Quenched free energy of a disordered copolymer at an interface

A directed polymer runs through four layers, and at each step stays, with weight x, or moves to an adjacent one. The new monomer gains the weight u in the first two layers or v in the last two. Steps are independently of type A with v = 3 or B with v = 4, equally likely, and x = 2 and u = 1 throughout. Bound γ = lim ⟨ln Z⟩/N = −βf per step.

Bounds are rounded outwards (lower ones down, upper ones up), as are the least and greatest ratios below. Gaps come from the printed numbers.

The state is the layer. From the old state (row) to the new (column), the transfer matrices are A = [2 1 0 0; 1 2 3 0; 0 1 6 3; 0 0 3 6] and B = [2 1 0 0; 1 2 4 0; 0 1 8 4; 0 0 4 8].

By Jensen, averaging Z itself bounds γ from above: (1/2)A + (1/2)B = [4 2 0 0; 2 4 7 0; 0 2 14 7; 0 0 7 14]/2 has the characteristic polynomial 4λ⁴ − 72λ³ + 369λ² − 630λ + 245 and top eigenvalue 10.7095, so γ ≤ 2.3712. Multiplying each type's matrix by some c > 0 only adds ⟨ln c⟩ to γ, but can improve this annealed bound (Morita). Annealing shifts the types' frequencies to 0.430 and 0.570, and c = (4, 3) counters that. It gives [14 7 0 0; 7 14 24 0; 0 7 48 24; 0 0 24 48]/2, with eigenvalue 36.7374, and subtracting (1/2) ln 4 + (1/2) ln 3 leaves γ ≤ 2.3614. Such weights on runs of 2, 3 and 4 steps give 2.3613367, 2.3613367 and 2.3613367. From below, ln Z is convex in the entries' logarithms, so each entry may be replaced by its geometric mean: [2 1 0 0; 1 2 3.4641 0; 0 1 6.9282 3.4641; 0 0 3.4641 6.9282] has eigenvalue 10.6024, and γ ≥ 2.3610.

End the product of matrices with the column e = (1, 1, 4, 3), which doesn't change γ. A step M after the k steps W multiplies Z by a weighted mean of the ratios of WMe's components to We's, whatever came earlier. So the mean logarithms of the least and greatest ratio bound γ.
k = 0: Ae = (3, 15, 34, 30): 3 to 15; Be = (3, 19, 45, 40): 3 to 19. So ln 3 ≤ γ ≤ (1/2) ln 15 + (1/2) ln 19, or 1.098 ≤ γ ≤ 2.827.
k = 1: AAe = (21, 135, 309, 282): 7 to 47/5; ABe = (25, 176, 409, 375): 25/3 to 25/2; BAe = (21, 169, 407, 376): 7 to 47/5; BBe = (25, 221, 539, 500): 25/3 to 25/2. So (1/2) ln 7 + (1/2) ln(25/3) ≤ γ ≤ (1/2) ln(47/5) + (1/2) ln(25/2), or 2.033 ≤ γ ≤ 2.384.
k = 2: AAAe = (177, 1218, 2835, 2619): 59/7 to 873/94; AABe = (226, 1604, 3755, 3477): 226/21 to 1159/94; ABAe = (211, 1580, 3739, 3477): 211/25 to 9.272; ABBe = (271, 2084, 4955, 4617): 271/25 to 12.312; BAAe = (177, 1527, 3735, 3492): 59/7 to 873/94; BABe = (226, 2013, 4948, 4636): 226/21 to 1159/94; BBAe = (211, 1987, 4929, 4636): 211/25 to 9.272; BBBe = (271, 2623, 6533, 6156): 271/25 to 12.312. The unrounded ratios give 2.255 ≤ γ ≤ 2.370.
k = 3: AAAAe = (1572, 11118, 26085, 24219): 524/59 to 897/97; AAABe = (2056, 14699, 34565, 32127): 11.615 to 12.267; AABAe = (2002, 14588, 34445, 32079): 8.858 to 9.227; AABBe = (2626, 19304, 45665, 42567): 11.619 to 12.243; ABAAe = (1881, 14436, 34413, 32157): 8.914 to 9.249; ABABe = (2465, 19096, 45609, 42660): 11.682 to 12.270; ABBAe = (2409, 18972, 45469, 42603): 8.889 to 9.228; ABBBe = (3165, 25116, 60289, 56535): 11.678 to 12.245; BAAAe = (1572, 13953, 34374, 32292): 524/59 to 897/97; BAABe = (2056, 18454, 45552, 42836): 11.615 to 12.267; BABAe = (2002, 18327, 45400, 42772): 8.858 to 9.227; BABBe = (2626, 24259, 60192, 56756): 11.619 to 12.243; BBAAe = (1881, 18171, 45375, 42876): 8.914 to 9.249; BBABe = (2465, 24044, 60141, 56880): 11.682 to 12.270; BBBAe = (2409, 23901, 59963, 56804): 8.889 to 9.228; BBBBe = (3165, 31649, 79511, 75380): 11.678 to 12.245. The unrounded ratios give 2.319 ≤ γ ≤ 2.365.

Gaps are relative to the plain annealed bound's excess over the last row's midpoint, 0.0099.
k | sequences | γ ≥ | γ ≤ | gap | time
3 | 16 | 2.319 | 2.365 | 465% | <0.01 s
4 | 32 | 2.344 | 2.363 | 192% | <0.01 s
5 | 64 | 2.3545 | 2.3619 | 75% | <0.01 s
6 | 128 | 2.3585 | 2.3616 | 31% | <0.01 s
7 | 256 | 2.3602 | 2.3615 | 13% | <0.01 s
8 | 512 | 2.36088 | 2.36138 | 5.1% | <0.01 s
10 | 2,048 | 2.361263 | 2.361343 | 0.81% | 0.01 s
12 | 8,192 | 2.361324 | 2.361338 | 0.14% | 0.06 s
14 | 32,768 | 2.3613346 | 2.3613368 | 0.022% | 0.2 s
16 | 131,072 | 2.36133629 | 2.36133664 | 0.0035% | 0.8 s

The periodic chain AB = [5 4 4 0; 4 8 32 12; 1 8 64 48; 0 3 48 60] grows at 2.3613 per step, below γ. Long pure stretches, with eigenvalues 9.2193 and 12.2028, give 2.3615, above γ.